Glauber dynamics of a lattice gas on the sawtooth chain

Every site of the sawtooth chain (each base site has 2 base bonds and 2 slanted bonds; each tip site has 2 slanted bonds) has a particle (●) or none (○). A configuration's weight has a factor 1/3 per base bond with both ends occupied, 0 per slanted bond with both ends occupied, 3/2 per particle on base sites and 1/4 per particle on tip sites. At rate 1 each site is redrawn given the rest. Bound the generator's least nonzero decay rate Δ, for all large periodic systems whose length is a multiple of 6 cells.

All bounds and ranges are rounded outwards (lower limits down, upper ones up). The percentage width comes from the printed bounds.

Dobrushin's bound. A one-site difference between two coupled copies heals at rate 1. It spreads to a neighbour no faster than its influence, the total variation by which it changes that neighbour's law. So Δ ≥ 1 − Σ influence. Throughout, outside neighbours are treated as independent, even if shared or adjacent, which only adds cases. A site's law, as one neighbour (the partner) changes, with one row for each value of its odds:
other neighbours | odds ●:○ without the partner | P(●) if the partner is ●, ○ | influence
base site, base bond:
base ●, slanted ●● | 0:1 | 0, 0 | 0
base ●, slanted ○○ | 1:2 | 1/7, 1/3 | 4/21
base ○, slanted ○○ | 3:2 | 1/3, 3/5 | 4/15
base site, slanted bond:
base ●●, slanted ● | 0:1 | 0, 0 | 0
base ●●, slanted ○ | 1:6 | 0, 1/7 | 1/7
base ●○, slanted ○ | 1:2 | 0, 1/3 | 1/3
base ○○, slanted ○ | 3:2 | 0, 3/5 | 3/5
tip site, slanted bond:
slanted ● | 0:1 | 0, 0 | 0
slanted ○ | 1:4 | 0, 1/5 | 1/5
Here weighting base and tip sites 5:6 multiplies each term by the neighbour's weight over the site's, and 1 − max(2·4/15 + (12/5)·1/5, (5/3)·3/5) is −1/75, so it fails.

Pairs. Minus the generator is a sum H of projectors hₓ = 1 − (conditional average over site x), which commute unless adjacent, so H² ≥ H + Σ{h,h′} over bonds. Also {h,h′} ≥ −c(th + h′/t) for any t > 0, with c the two sites' maximal correlation given the rest. The largest distinct values:
bond | their odds without each other | joint weights | c²
base | 1:2, 1:2 | [[1,6], [6,12]] | 24²/(7·18·7·18) = 16/441
base | 1:2, 3:2 | [[1,2], [6,4]] | 8²/(3·10·7·6) = 16/315
base | 3:2, 3:2 | [[3,6], [6,4]] | 24²/(9·10·9·10) = 16/225
slanted | 1:6, 1:4 | [[0,2], [3,12]] | 6²/(2·15·3·14) = 1/35
slanted | 1:2, 1:4 | [[0,2], [1,4]] | 2²/(2·5·1·6) = 1/15
slanted | 3:2, 1:4 | [[0,6], [1,4]] | 6²/(6·5·1·10) = 3/25
So c ≤ 4/15 on base bonds and 0.3465 on slanted bonds. Then weighting base and tip sites 7:5 multiplies each term by the neighbour's weight over the site's, and 1 − max(2·4/15 + (10/7)·0.3465, (14/5)·0.3465) is about −0.028, so it fails.

The coefficient of h may depend on the other sites, which h leaves alone. An exact check shows {h,h′} + ah + a′h′ ≥ 0 with these a, listed by the site's odds without its partner, for partner ●, ○ (a dash where h vanishes):
base site, base bond: 1:2 → 0.368, 0.162; 3:2 → 0.399, 0.158
tip site, slanted bond: 1:4 → –, 0.434
base site, slanted bond: 1:6 → –, 0.066; 1:2 → –, 0.154; 3:2 → –, 0.277
Over its bonds, a site's a add up to 2·0.368 + 2·0.066 = 0.868 amid base ●●, slanted ○○ (base); 0.162 + 0.399 + 2·0.154 = 0.869 amid base ●○, slanted ○○ (base); 2·0.158 + 2·0.277 = 0.87 amid base ○○, slanted ○○ (base); 2·0.434 = 0.868 amid slanted ○○ (tip). The largest possible sum is 0.87, so Δ ≥ 0.13.

Clusters. A semidefinite program shares the products in H² among the bonds and the connected sets of k sites, so that each set's Σb{h,h′} + Σah is ≥ 0 for every boundary. Then Δ ≥ 1 − Σa, summed over the sets that contain a site.
k | shapes | boundary cases | Δ ≥ (each a constant) | Δ ≥ (each a depends on the neighbours) | unknowns in the latter | seconds
2 | 2 | 12 | fails (≈ −0.0090) | 0.132 | 8 | 0.01
3 | 4 | 55 | 0.472 | 0.502 | 42 | 0.04
4 | 5 | 117 | 0.497 | 0.511 | 83 | 0.1
5 | 9 | 298 | 0.514 | 0.528 | 182 | 1
Without the positive products of non-neighbours, k = 5 gives 0.503.

Upper bound. Δ ≤ ⟨H²⟩/⟨H⟩ for any test function. Take Σεₓuₓ, with u = 1, 0 on ●, ○ and ε having phases in multiples of π/3 whose differences have mean cosine −1 on base bonds and 0 on slanted bonds (averaging over the pattern's symmetric images gives every such bond that mean), of size 4:1 on base and tip sites. With dₓ = hₓuₓ, the ratio is 1 + 2Σ_bonds Re(ε*ε′)⟨dd′⟩/Σ_sites |ε|²⟨d²⟩. Each average lies between its extremes over all boundary conditions of a surrounding patch:
patch | ⟨d²⟩ base | ⟨d²⟩ tip | ⟨dd′⟩ base | ⟨dd′⟩ slanted | Δ ≤
7 sites (0.01 s) | 0.177 to 0.195 | 0.0484 to 0.0644 | 0.0384 to 0.0455 | 0.0222 to 0.0268 | 0.615
10 sites (0.02 s) | 0.179 to 0.186 | 0.0534 to 0.0634 | 0.0388 to 0.0427 | 0.0223 to 0.0261 | 0.592
14 sites (0.03 s) | 0.1834 to 0.1845 | 0.0593 to 0.0613 | 0.0395 to 0.0404 | 0.0249 to 0.0257 | 0.581
20 sites (0.7 s) | 0.1836 to 0.1838 | 0.0599 to 0.0601 | 0.04003 to 0.04009 | 0.02507 to 0.02511 | 0.574
Per cell, the last is 1 + (−32·0.04003)/(16·0.1838 + 0.0601). So 0.528 ≤ Δ ≤ 0.574, a width of 8.0% of the upper bound.